Three strictly correlated electrons in a dome-shaped cloud with an exponential core

In continuous three-dimensional space, three electrons have a density ρ that is the sum of a part ∝ exp(−2r), holding 2, and a part ∝ (1 − r²/100)^(3/2) for r < 10, holding 1. Pairs at distance d repel with w = 1/d. V is the least mean repulsion of any plan, a joint distribution of the 3 positions with density ρ.

Bounds on V and on integrals are rounded outwards (lower ones down, upper ones up), and percentages come from the printed numbers. The tangent's constant term is rounded down.

For a closed-form bound, project each position stereographically to a unit vector X in four dimensions, with r = 2.2 on the equator. Then 1/d = cc′/|X − X′| for c² = 4.4/(4.84 + r²). By its tangent in |X − X′|² near 1.75², 1/|X − X′| is at least 0.6705 + 0.1866 X·X′. The pair sums are squares of Σc and ΣcX less self-terms, and a mean square is at least the squared mean. With ∫ρc ≥ 1.942, ∫ρc² ≤ 1.422 and |∫ρcX| ≥ 0.51, this gives V ≥ ½[0.6705(1.942² − 1.422) + 0.1866(0.51² − 1.422)] ≥ 0.679.

Upper bounds. The mean number N(r) within r is 1, 2 at r = 1.33, 3.16. Cut ρ into 1200 thin shells of equal weight, deal them into 400 equally likely configurations, optimize each one's angles and rotate it at random. Placing electrons at N(r) = t, 1 + t, 2 + t for 0 < t < 1 gives V ≤ 0.719058, the zigzag t, 2 − t, 2 + t gives 0.681354, and annealing the deal gives 0.681262 (1 s).

Lower bounds. Suppose w ≥ g = u(r) + u(r′) + Σ_{l≤L} K_l(r, r′) P_l(cos θ) at all radii and mutual angles θ, where each kernel K_l is positive semidefinite. Summed over all pairs and self-pairs, its term is a sum of squared multipole moments, which average at least those of ρ (zero for l > 0). So V ≥ 2∫ρu + ½∬ρρK₀ − ½Σ∫ρK_l(r, r). A semidefinite program finds g in 18 radial splines, and interval arithmetic checks it everywhere, lowering it slightly where needed. Gaps to the best plan are relative to its repulsion:
L | unknowns | V ≥ | gap | time | g at r = r′ = 1.9
0 | 171 | 0.638470 | 6.3% | 4 s | 0.263
1 | 342 | 0.681138 | 0.018% | 5 s | 0.350 + 0.093 cos θ
2 | 513 | no gain | 0.018% | 5 s | 0.350 + 0.093 cos θ
3 | 684 | no gain | 0.018% | 7 s | 0.350 + 0.093 cos θ
Terms of g under 0.0005 in size are left out.

So 0.681138 ≤ V ≤ 0.681262. What follows is uncertified.

The bound's derivative approximates the Kantorovich potential v = δV/δρ; a trap −v would balance the repulsion. The last three columns are averages over the best plan, for an electron at r and for the count within r:
r | N(r) | ρ | v − v(7.6) | r² × outward force | distance to nearest neighbour | count's variance
0.55 | 0.20 | 0.21 | 0.631 | 0.03 | 2.9 | 0.16
0.95 | 0.60 | 0.096 | 0.583 | 0.12 | 2.7 | 0.24
1.2 | 0.87 | 0.059 | 0.548 | 0.21 | 2.6 | 0.11
1.5 | 1.16 | 0.032 | 0.504 | 0.33 | 2.7 | 0.14
1.9 | 1.48 | 0.015 | 0.444 | 0.53 | 2.8 | 0.25
2.5 | 1.80 | 0.0050 | 0.359 | 0.85 | 3.0 | 0.17
3.7 | 2.11 | 0.0010 | 0.220 | 1.32 | 3.7 | 0.10
5.4 | 2.40 | 0.00050 | 0.0939 | 1.65 | 5.2 | 0.24
7.6 | 2.80 | 0.00022 | 0 | 1.84 | 7.6 | 0.16

How closely the rounded series for g follow w at r = r′ = 1.9:
θ | w | L = 1
15° | 2.016 | 0.440
30° | 1.017 | 0.431
45° | 0.688 | 0.416
60° | 0.526 | 0.397
75° | 0.432 | 0.374
90° | 0.372 | 0.350
105° | 0.332 | 0.326
120° | 0.304 | 0.304
150° | 0.272 | 0.269
180° | 0.263 | 0.257

Each program's dual is a relaxed pair distribution. In any plan 3 + 2⟨Σ_{i<j} P_l(cos θ)⟩ is a mean square, but these distributions need to keep it nonnegative only for l ≤ L:
l | L = 1 | plan
1 | 0.5 | 0.5
2 | 4 | 3
3 | 2.4 | 2.1
4 | 4 | 4
5 | 3 | 2.9
6 | 3 | 3

Some of the plan's configurations, as radii and angles from the outermost, with their repulsion before rounding:
3.9 at 0°, 2.8 at 141°, 0.41 at 84°: repulsion 0.742
5.0 at 0°, 2.2 at 132°, 0.67 at 73°: repulsion 0.705
6.0 at 0°, 1.9 at 124°, 0.86 at 74°: repulsion 0.674
7.1 at 0°, 1.7 at 114°, 1.0 at 80°: repulsion 0.644
8.2 at 0°, 1.4 at 102°, 1.2 at 89°: repulsion 0.616